Is there a gap in a qubit chain with the moves 0001 ↔ 0100 ↔ 1000 and 1011 ↔ 1110?

Each site of an infinite chain has the states |0⟩, |1⟩, and H = Σhᵢ, where hᵢ acts on 4 consecutive sites as P₁ + P₂ + P₃, with orthogonal projectors on
P₁: |0001⟩ + 3|0100⟩ − |1000⟩
P₂: |1011⟩ − 3|1110⟩
P₃: the span of |0101⟩, |0111⟩, |1001⟩
Bound Δ, the infimum of the positive spectrum over all finite defects and domain walls between zero-energy states.

All bounds are rounded outwards (lower ones down, upper ones up). The percentage width comes from the printed bounds, as does the percentage after “at least”, which is rounded down.

The moves conserve the count N(1). Up to period 3, the repeating patterns on which no term acts are 0 and 1.

Upper bounds. H maps a finite defect in such patterns only to other shapes and positions of it, and any positive level among these is at least Δ (z is the Bloch phase per step, tried at ±1). A search of hundreds of defects for low levels gave these examples:
- …111 0 111… only hops, in steps of 2. On it 10H = 20 − 3z − 3z⁻¹. At z = 1 this is 7/5.
- …000 1 000… only hops, in steps of 1. On it 11H = 11 − 3z − 3z⁻¹ + 3z² + 3z⁻² − z³ − z⁻³. At z = 1 this is 9/11.
- …000 11 000… reaches more than 1000 shapes. Keeping 3, 10, 40, 200, 1000 of them, always adding the narrowest neighbour (widths up to 4, 11, 41, 201, 1001), and minimizing ⟨H²⟩/⟨H⟩, which ignores zero modes, gives Δ ≤ 0.179, 0.115, 0.115, 0.115, 0.115, the last at z = 1.

On 5 sites, h₁+h₂ splits the strings on which it acts into connected classes:
00001 00010 00100 01000 10000: [[1,0,3,−1,0], [0,1,0,3,−1], [3,0,9,−3,0], [−1,3,−3,10,−3], [0,−1,0,−3,1]]/11, eigenvalues 0 (×3), 8/11, 14/11
00011 01001 10001 10100 11000: [[1,3,−1,0,0], [3,20,−3,0,0], [−1,−3,2,3,−1], [0,0,3,9,−3], [0,0,−1,−3,1]]/11, eigenvalues 0 (×2), 1/11, 1, 21/11
00101 (and 7 more with this spectrum): 1
01011 01110: [[11,−3], [−3,19]]/10, eigenvalues 1, 2
10110 11100 (and 1 more with this spectrum): [[1,−3], [−3,9]]/10, eigenvalues 0, 1
10111 11101: [[11,−3], [−3,9]]/10, characteristic polynomial 10x² − 20x + 9, eigenvalues (10 − √10)/10, (10 + √10)/10

On 7 sites, h₁+h₂+h₃+h₄ has these lowest classes:
0000001 0000010 0000100 0001000 0010000 0100000 1000000: [[1,0,3,−1,0,0,0], [0,1,0,3,−1,0,0], [3,0,10,−3,3,−1,0], [−1,3,−3,11,−3,3,−1], [0,−1,3,−3,10,−3,0], [0,0,−1,3,−3,10,−3], [0,0,0,−1,0,−3,1]]/11, characteristic polynomial x³(11x − 8)(11x − 10)(11x² − 26x + 12), eigenvalues 0 (×3), (13 − √37)/11, 8/11, 10/11, (13 + √37)/11
the 21 strings connected to 0000011: eigenvalues 0, 0.00377, 0.0295, 0.0417, 0.0489, …
the 26 strings connected to 0000111: eigenvalues 0.0136, 0.0275, 0.0419, 0.0598, …
the 13 strings connected to 0001111: eigenvalues 0.00422, 0.0906, 0.707, 0.959, …
0011011 0011110 (and 3 more with this spectrum): [[1,−3], [−3,19]]/10, characteristic polynomial 10x² − 20x + 1, eigenvalues (10 − 3√10)/10, (10 + 3√10)/10
1011011 1011110 1110011 1110110 1111100: [[2,−3,−3,0,0], [−3,20,0,−3,0], [−3,0,19,0,0], [0,−3,0,10,−3], [0,0,0,−3,9]]/10, eigenvalues 0.0996, 0.620, 1.20, 1.94, …
1101111 1111011 1111110: [[11,−3,0], [−3,10,−3], [0,−3,9]]/10, characteristic polynomial (x − 1)(100x² − 200x + 81), eigenvalues (10 − √19)/10, 1, (10 + √19)/10

Lower bounds. Let εₘ be the least nonzero level of m consecutive terms with open ends. Terms more than 3 apart commute, so their products are ≥ 0, and ‖h‖ ≤ 1. Squaring the block and adding its translates, as Knabe did, then gives Δ ≥ (mεₘ − 3²)/(m − 3), which no length below makes positive. More flexibly, a semidefinite program makes Σᵢⱼhᵢhⱼ/(m − |i − j|) − γΣhᵢ/m + Y⊗1 − 1⊗Y ≥ 0 on the block, where Y acts on the excited states of m − 1 terms, within each class of strings that they connect. Over all translates Y cancels and only distant products are missing, so H² ≥ γH and Δ ≥ γ.
m | largest matrix | εₘ ≥ | in the class of | unknowns in Y | γ | seconds
4 | 26 | 0.00377 | 0000011 | 143 | fails (≈ −0.94) | 0.09
5 | 54 | 0.000225 | 00000011 | 757 | fails (≈ −0.34) | 0.4
6 | 115 | 0.000248 | 000000011 | 3453 | 0.0489 | 11
7 | 222 | 0.00005 | 0000000011 | – | not run | 0.1

What mattered at m = 6. Each version of that inequality is limited by a worst block state (uncertified), whose products at distance 0, 1, … add up to about the best γ, in units of its energy. With Y = 0 it has 9, 11, 22, 29, 19, 10% of its energy on successive terms, whereas Y forces equal shares.
version | % of its energy in the leading parts of h | products by distance | γ
Y = 0 | P₁: 65, P₃: 35 | 1.000, 0.218, −1.022, −0.896, 0.014, 0.015 | none
no products beyond distance 3 | P₃: 51, P₂: 49 | 1.000, 0.039, −1.324, 0.045 | none
full | P₁: 66, P₃: 34 | 1.0000, −0.3622, −0.3312, −0.3541, 0.0953, 0.0013 | 0.0489

So 0.0489 ≤ Δ ≤ 0.115, a width of 57% of the upper bound. The level ε₇ ≤ 0.00006, with 1, 8, 45, 8, 31, 4, 3% of its energy on successive terms, lies at least 99% below Δ: the ends put it inside the bulk gap.